Bounding H² instead of H: the XXZ model on an open chain of three sites

Each site has a spin ½ with Pauli matrices X, Y, Z, and a string is a product of these. Enclose the lowest eigenvalue E₀ of
  (a) H = X₁X₂ + Y₁Y₂ + X₂X₃ + Y₂Y₃ + Z₁Z₂ + Z₂Z₃
  (b) H = −X₁X₂ − Y₁Y₂ + X₂X₃ + Y₂Y₃ + Z₁Z₂ + 3Z₂Z₃
  (c) H = X₁X₂ + Y₁Y₂ + X₂X₃ + Y₂Y₃ + 3Z₁Z₂ + 3Z₂Z₃

Bounds are rounded outwards (lower ones down, upper ones up). Percentages come from the rounded numbers as printed.

(a) A sum Σ aP of mutually anticommuting strings squares to Σ a², so it is at least −√(Σ a²). Splitting the terms into such groups,
  X₁X₂ + Z₂Z₃ ≥ −√(1 + 1) = −√2
  Z₁Z₂ + Y₂Y₃ ≥ −√(1 + 1) = −√2
  Y₁Y₂ + X₂X₃ ≥ −√(1 + 1) = −√2
and E₀ ≥ −3√2 ≥ −4.2427.

In H², only commuting pairs leave cross terms:
  2(X₁X₂)(Y₁Y₂) = −2Z₁Z₂
  2(X₁X₂)(X₂X₃) = 2X₁X₃
  2(X₁X₂)(Z₁Z₂) = −2Y₁Y₂
  2(Y₁Y₂)(Y₂Y₃) = 2Y₁Y₃
  2(Y₁Y₂)(Z₁Z₂) = −2X₁X₂
  2(X₂X₃)(Y₂Y₃) = −2Z₂Z₃
  2(X₂X₃)(Z₂Z₃) = −2Y₂Y₃
  2(Y₂Y₃)(Z₂Z₃) = −2X₂X₃
  2(Z₁Z₂)(Z₂Z₃) = 2Z₁Z₃
So H² = 6 − 2Z₁Z₂ + 2X₁X₃ − 2Y₁Y₂ + 2Y₁Y₃ − 2X₁X₂ − 2Z₂Z₃ − 2Y₂Y₃ − 2X₂X₃ + 2Z₁Z₃.

Grouping again,
  −2X₁X₂ + 2Z₁Z₃ − 2Y₂Y₃ ≤ √(4 + 4 + 4) = 2√3
  −2Z₁Z₂ − 2X₂X₃ + 2Y₁Y₃ ≤ √(4 + 4 + 4) = 2√3
  −2Y₁Y₂ + 2X₁X₃ − 2Z₂Z₃ ≤ √(4 + 4 + 4) = 2√3
Thus H² ≤ 6 + 6√3 and E₀ ≥ −4.0488.

For an upper bound, take the state (unnormalized, with Z = 1 on ↑):
  |↑↓↓⟩ − 2|↓↑↓⟩ + |↓↓↑⟩ on sites 1, 2 and 3, with ⟨X₁X₂⟩ = ⟨Y₁Y₂⟩ = ⟨Z₁Z₂⟩ = ⟨X₂X₃⟩ = ⟨Y₂Y₃⟩ = ⟨Z₂Z₃⟩ = −2/3
This gives ⟨H⟩ = −2/3 − 2/3 − 2/3 − 2/3 − 2/3 − 2/3 = −4.

Hence −4.0488 ≤ E₀ ≤ −4, a gap of 1.2% of the trial energy's depth below the spectrum's mean (at 0). Numerically (uncertified) E₀ ≈ −4.0000, so the lower bound has all of the slack.

(b) Grouping the terms,
  −X₁X₂ + 3Z₂Z₃ ≥ −√(1 + 9) = −√10
  Z₁Z₂ + Y₂Y₃ ≥ −√(1 + 1) = −√2
  −Y₁Y₂ + X₂X₃ ≥ −√(1 + 1) = −√2
and E₀ ≥ −2√2 − √10 ≥ −5.9908.

The cross terms are
  2(−X₁X₂)(−Y₁Y₂) = −2Z₁Z₂
  2(−X₁X₂)(X₂X₃) = −2X₁X₃
  2(−X₁X₂)(Z₁Z₂) = 2Y₁Y₂
  2(−Y₁Y₂)(Y₂Y₃) = −2Y₁Y₃
  2(−Y₁Y₂)(Z₁Z₂) = 2X₁X₂
  2(X₂X₃)(Y₂Y₃) = −2Z₂Z₃
  2(X₂X₃)(3Z₂Z₃) = −6Y₂Y₃
  2(Y₂Y₃)(3Z₂Z₃) = −6X₂X₃
  2(Z₁Z₂)(3Z₂Z₃) = 6Z₁Z₃
So H² = 14 − 2Z₁Z₂ − 2X₁X₃ + 2Y₁Y₂ − 2Y₁Y₃ + 2X₁X₂ − 2Z₂Z₃ − 6Y₂Y₃ − 6X₂X₃ + 6Z₁Z₃.

Grouping again,
  2X₁X₂ + 6Z₁Z₃ − 6Y₂Y₃ ≤ √(4 + 36 + 36) = 2√19
  −2Z₁Z₂ − 6X₂X₃ − 2Y₁Y₃ ≤ √(4 + 36 + 4) = 2√11
  2Y₁Y₂ − 2X₁X₃ − 2Z₂Z₃ ≤ √(4 + 4 + 4) = 2√3
Thus H² ≤ 14 + 2√3 + 2√11 + 2√19 and E₀ ≥ −5.7285.

For an upper bound, take the state:
  4|↑↑↓⟩ − 7|↑↓↑⟩ + |↑↓↓⟩ − 2|↓↑↑⟩ + 4|↓↑↓⟩ − 2|↓↓↑⟩ on sites 1, 2 and 3, with ⟨X₁X₂⟩ = ⟨Y₁Y₂⟩ = 2/5, ⟨Z₁Z₂⟩ = −5/9, ⟨X₂X₃⟩ = ⟨Y₂Y₃⟩ = −4/5, ⟨Z₂Z₃⟩ = −8/9
This gives ⟨H⟩ = −2/5 − 2/5 − 4/5 − 4/5 − 5/9 + 3·(−8/9) = −253/45 ≤ −5.6222.

Hence −5.7285 ≤ E₀ ≤ −5.6222, a gap of 1.9% of the trial energy's depth below the spectrum's mean (at 0). Numerically E₀ ≈ −5.6272, so the lower bound has 95% of the slack.

(c) Grouping the terms,
  X₁X₂ + 3Z₂Z₃ ≥ −√(1 + 9) = −√10
  3Z₁Z₂ + Y₂Y₃ ≥ −√(9 + 1) = −√10
  Y₁Y₂ + X₂X₃ ≥ −√(1 + 1) = −√2
and E₀ ≥ −√2 − 2√10 ≥ −7.7388.

The cross terms are
  2(X₁X₂)(Y₁Y₂) = −2Z₁Z₂
  2(X₁X₂)(X₂X₃) = 2X₁X₃
  2(X₁X₂)(3Z₁Z₂) = −6Y₁Y₂
  2(Y₁Y₂)(Y₂Y₃) = 2Y₁Y₃
  2(Y₁Y₂)(3Z₁Z₂) = −6X₁X₂
  2(X₂X₃)(Y₂Y₃) = −2Z₂Z₃
  2(X₂X₃)(3Z₂Z₃) = −6Y₂Y₃
  2(Y₂Y₃)(3Z₂Z₃) = −6X₂X₃
  2(3Z₁Z₂)(3Z₂Z₃) = 18Z₁Z₃
So H² = 22 − 2Z₁Z₂ + 2X₁X₃ − 6Y₁Y₂ + 2Y₁Y₃ − 6X₁X₂ − 2Z₂Z₃ − 6Y₂Y₃ − 6X₂X₃ + 18Z₁Z₃.

Grouping again,
  −6X₁X₂ + 18Z₁Z₃ − 6Y₂Y₃ ≤ √(36 + 324 + 36) = 6√11
  −2Z₁Z₂ + 2X₁X₃ ≤ √(4 + 4) = 2√2
  −6Y₁Y₂ − 6X₂X₃ ≤ √(36 + 36) = 6√2
  −2Z₂Z₃ + 2Y₁Y₃ ≤ √(4 + 4) = 2√2
Thus H² ≤ 22 + 10√2 + 6√11 and E₀ ≥ −7.4862.

For an upper bound, take the state:
  |↑↓↓⟩ − 4|↓↑↓⟩ + |↓↓↑⟩ on sites 1, 2 and 3, with ⟨X₁X₂⟩ = ⟨Y₁Y₂⟩ = ⟨X₂X₃⟩ = ⟨Y₂Y₃⟩ = −4/9, ⟨Z₁Z₂⟩ = ⟨Z₂Z₃⟩ = −8/9
This gives ⟨H⟩ = −4/9 − 4/9 − 4/9 − 4/9 + 3·(−8/9) + 3·(−8/9) = −64/9 ≤ −7.1111.

Hence −7.4862 ≤ E₀ ≤ −7.1111, a gap of 5.3% of the trial energy's depth below the spectrum's mean (at 0). Numerically E₀ ≈ −7.1231, so the lower bound has 97% of the slack.